Quantum Max Cut on a 3-regular graph with 12 vertices and 18 edges

On 12 qubits, hᵢⱼ = (1 − SWAPᵢⱼ)/2 projects on a singlet. Bound the top eigenvalue λ of Σ hᵢⱼ over the 18 edges 1–2, 1–5, 1–12, 2–3, 2–4, 3–4, 3–12, 4–5, 5–6, 6–7, 6–8, 7–8, 7–10, 8–9, 9–10, 9–11, 10–11, 11–12.

Bounds are rounded outwards (lower ones down, upper ones up). Percentages come from the printed bounds, and the share of λ that the matching achieves is rounded down.

Any state's score bounds λ from below. A maximum cut, {1,3,4,6,8,10,11} | {2,5,7,9,12}, misses 3–4, 6–8, 10–11, and scores 15/2 as a product state. Singlets on the matching 1–5, 2–4, 3–12, 6–8, 7–10, 9–11 leave 1/4 on the other edges, and score 6 + 12/4 = 9.

From above, a star of d edges has Σh ≤ (d+1)/2, so the positive parts of 2⟨h⟩ − 1 form a fractional matching. Its dual, yᵢ + yⱼ ≥ 1 with y = 1/2 on every vertex, gives λ ≤ (18 + 6)/2 = 12.

Squares of Hermitian operators are nonnegative, and expand by h² = h and {hᵢⱼ, hᵢₖ} = (hᵢⱼ + hᵢₖ − hⱼₖ)/2. Images are under the 4 symmetries generated by (7 8)(9 10) and (3 4)(5 12)(6 11)(7 9)(8 10).
  (7 − 6h₁,₂ − 2(h₁,₅ + h₁,₁₂))² = 49 − 36h₁,₂ − 16(h₁,₅ + h₁,₁₂) − 6(h₂,₅ + h₂,₁₂) − 2h₅,₁₂, weight 7
  (7 − 2h₁,₅ − 4(h₄,₅ + h₅,₆))² = 49 − 16h₁,₅ − 28(h₄,₅ + h₅,₆) − 4(h₁,₄ + h₁,₆) − 8h₄,₆, weight 9, 2 images
  (4 − 2h₆,₇ − h₇,₈ − 3h₇,₁₀)² = 16 − 8h₆,₇ − 4.5h₇,₈ − 10.5h₇,₁₀ − h₆,₈ − 3h₆,₁₀ − 1.5h₈,₁₀, weight 12, 4 images
  (3 − 2(h₂,₃ + h₂,₄ + h₃,₄))² = 9 − 6(h₂,₃ + h₂,₄ + h₃,₄), weight 42
  (3 − 2(h₆,₇ + h₆,₈ + h₇,₈))² = 9 − 6(h₆,₇ + h₆,₈ + h₇,₈), weight 24, 2 images
The weighted sum is ≥ 0, with constant 7×49 + 2×9×49 + 4×12×16 + 42×9 + 2×24×9 = 2803. Dropping non-edges, each coefficient of −h should reach 252:
  1–2: 7×36 = 252
  1–5, 1–12: 7×16 + 9×16 = 256
  2–3, 2–4: 42×6 = 252
  3–4: 42×6 = 252
  3–12, 4–5: 9×28 = 252
  5–6, 11–12: 9×28 = 252
  6–7, 6–8, 9–11, 10–11: 12×8 + 12×1 + 24×6 = 252
  7–8, 9–10: 2×12×4.5 + 24×6 = 252
  7–10, 8–9: 2×12×10.5 = 252
So λ ≤ 2803/252 < 11.1231.

Diagonalization certifies 10.30450 ≤ λ ≤ 10.30451. Measured from the lower end, the stars are 16% off and these squares 7.9%. At level k of a hierarchy, a semidefinite program finds the best sum of squares of degree-k polynomials in Paulis or swaps:
  Pauli level 1 (27 moments): λ ≤ 14.0711, 37% off
  swap level 1 (483 moments, 0.1 s): λ ≤ 10.5557, 2.4% off
  Pauli level 2 (483 moments, 0.3 s): λ ≤ 10.3761, 0.69% off
  swap level 1 plus products of two edges (1793 moments, 3 s): λ ≤ 10.30456, <0.001% off

Uncertified ⟨h⟩ at swap level 1 (in brackets, the top eigenstate), for one edge of each symmetry class: 0.81 (0.82) on 1–2, 0.52 (0.50) on 1–5, 0.46 (0.47) on 2–3, 0.53 (0.44) on 3–4, 0.70 (0.75) on 3–12, 0.68 (0.59) on 5–6, 0.52 (0.49) on 6–7, 0.40 (0.40) on 7–8, 0.82 (0.82) on 7–10. The relaxation puts 4.037 on the 10 pairs within {6…10}, where a total spin ≥ 1/2 allows (5 − 1)(5 + 3)/8 = 4. That constraint with its symmetry images gives 10.5434, closing 5% of the gap.

Total spin 6 scores 0. For each lower total spin S, the top eigenvalue, and its bound from swap level 1 with ⟨hS²⟩ = S(S+1)⟨h⟩ imposed:
  S = 5, irrep [11,1], dimension 12 − 1 = 11: x/2 ≈ 2.694, where x³ − 8x² + 15x − 5 = 0; bound 2.862
  S = 4, irrep [10,2], dimension 66 − 12 = 54: 5.166; bound 5.544
  S = 3, irrep [9,3], dimension 220 − 66 = 154: 7.263; bound 7.713
  S = 2, irrep [8,4], dimension 495 − 220 = 275: 8.803; bound 9.261
  S = 1, irrep [7,5], dimension 792 − 495 = 297: 10.038; bound 10.270
  S = 0, irrep [6,6], dimension 924 − 792 = 132: 10.305; bound 10.545
Only S = 0 has a bound reaching λ.

By the printed squares alone, the matching achieves 9/11.1231 ≥ 80.9% of λ.